The low levels of Li₂H₇¹²⁺ as a piece of the square lattice

Nuclei 1–9, of charges 3, 1, 1, 1, 1, 1, 1, 3, 1, are fixed in the xy plane at (0,1), (0,2), (1,0), (1,1), (1,2), (1,3), (2,2), (2,3) and (3,2), in units of 0.6. An electron in ℝ³, at distances r₁, …, r₉ from them, has H = −½Δ − 3/r₁ − 1/r₂ − … − 1/r₇ − 3/r₈ − 1/r₉ in atomic units. Which levels lie below −8.405, and in what order?

Bounds are rounded outwards (lower ones down, upper ones up). Gaps come from the printed bounds.

The point group C₂v makes the sites within {1,8}, {2,6}, {3,9} and {4,7} equivalent. Its 4 symmetry sectors are named here by a function that belongs to each, about the centroid, (s) being the invariant one. The second level of (s) is called 2(s). One s orbital on each of the 9 sites spans 5×(s) and 4×(x+y), and the 27 p orbitals span 9×(s), 5×(z), 9×(x+y) and 4×(z(x+y)).

The table gives the distances Rᵢⱼ and, from their unrounded values, the potential of the other charges Zⱼ and ⟨H⟩ (rounded up) in each nucleus's own 1s orbital.
site | to 1,8 | to 2,6 | to 3,9 | to 4,7 | to 5 | Σ Zⱼ/Rᵢⱼ | 1s energy
1 | 1.70 | 0.6, 1.34 | 0.849, 1.90 | 0.6, 1.34 | 0.849 | 9.48 | −13.6
2 | 0.6, 1.34 | 0.849 | 1.34, 1.8 | 0.849, 1.2 | 0.6 | 13.4 | −9.19
3 | 0.849, 1.90 | 1.34, 1.8 | 1.70 | 0.6, 1.34 | 1.2 | 10.3 | −8.14
4 | 0.6, 1.34 | 0.849, 1.2 | 0.6, 1.34 | 0.849 | 0.6 | 14.5 | −9.54
5 | 0.849 (×2) | 0.6 (×2) | 1.2 (×2) | 0.6 (×2) | – | 15.4 | −9.96

By Birman–Schwinger, the levels below −(4.1)²/2 are as many as the eigenvalues above 4.1 of Σ ZᵢPᵢₙ/n, where Zᵢ is site i's charge and Pᵢₙ projects on its shell n of Sturmians (hydrogen orbitals with exponent 4.1) in the inner product of −½Δ + 8.405. Past shell N, replacing 1/n by 0 can only lower that count, and by 1/(N+1) only raise it. The larger count is finite once 13/(N+1) < 4.1, from N = 3 on. Interval arithmetic gives these numbers of levels in each sector, and of states in all:
N | (s) | (z) | (x+y) | others | states | time
2 | ≥1 | ≥0 | ≥0 | ≥0 | ≥1 | 20 ms
3 | 1–4 | 0–1 | 1–4 | 0–1 | 2–10 | 70 ms
4 | 2–3 | 0–1 | 1–3 | 0 | 3–7 | 80 ms
6 | 3 | 1 | 1–2 | 0 | 5–6 | 0.2 s
8 | 3 | 1 | 2 | 0 | 6 | 0.8 s
So exactly 6 states, not counting spin, lie below −8.405.

Moving the exponent from 4.1 until a count changes encloses each level E.
level | N=4 (0.4 s) | N=6 (0.6 s) | N=10 (5.1 s) | functions | last gap/(−E)
1(s) | [−15.9, −13.8] | [−15.29, −14.83] | [−15.164, −15.076] | 1005 | 0.6%
2(s) | [−12.0, −9.2] | [−11.02, −10.27] | [−10.72, −10.51] | 1005 | 2%
3(s) | [−10.8, −7.6] | [−10.49, −9.88] | [−10.452, −10.425] | 1005 | 0.3%
1(z) | [−9.38, −8.31] | [−9.22, −9.08] | [−9.1987, −9.1890] | 755 | 0.1%
1(x+y) | [−15.2, −11.4] | [−14.26, −13.34] | [−14.03, −13.84] | 975 | 1%
2(x+y) | [−9.49, −6.26] | [−8.89, −8.31] | [−8.771, −8.714] | 975 | 0.7%
Of 11 pairs of levels in different sectors, these columns order 4, 11 and 11. N = 10 proves 1(s) < 1(x+y) < 2(s) < 3(s) < 1(z) < 2(x+y).

The first excitation, to 1(x+y), costs between 1.04 and 1.33.

With all lengths times 2, N = 10 gives 1(s) in [−9.66, −9.00], 1(x+y) in [−9.64, −8.92], 2(s) in [−7.74, −7.49], 3(s) in [−6.672, −6.627], 1(z) in [−5.864, −5.833] and 2(x+y) in [−6.55, −6.25]. So on the way 1(z) crosses 2(x+y).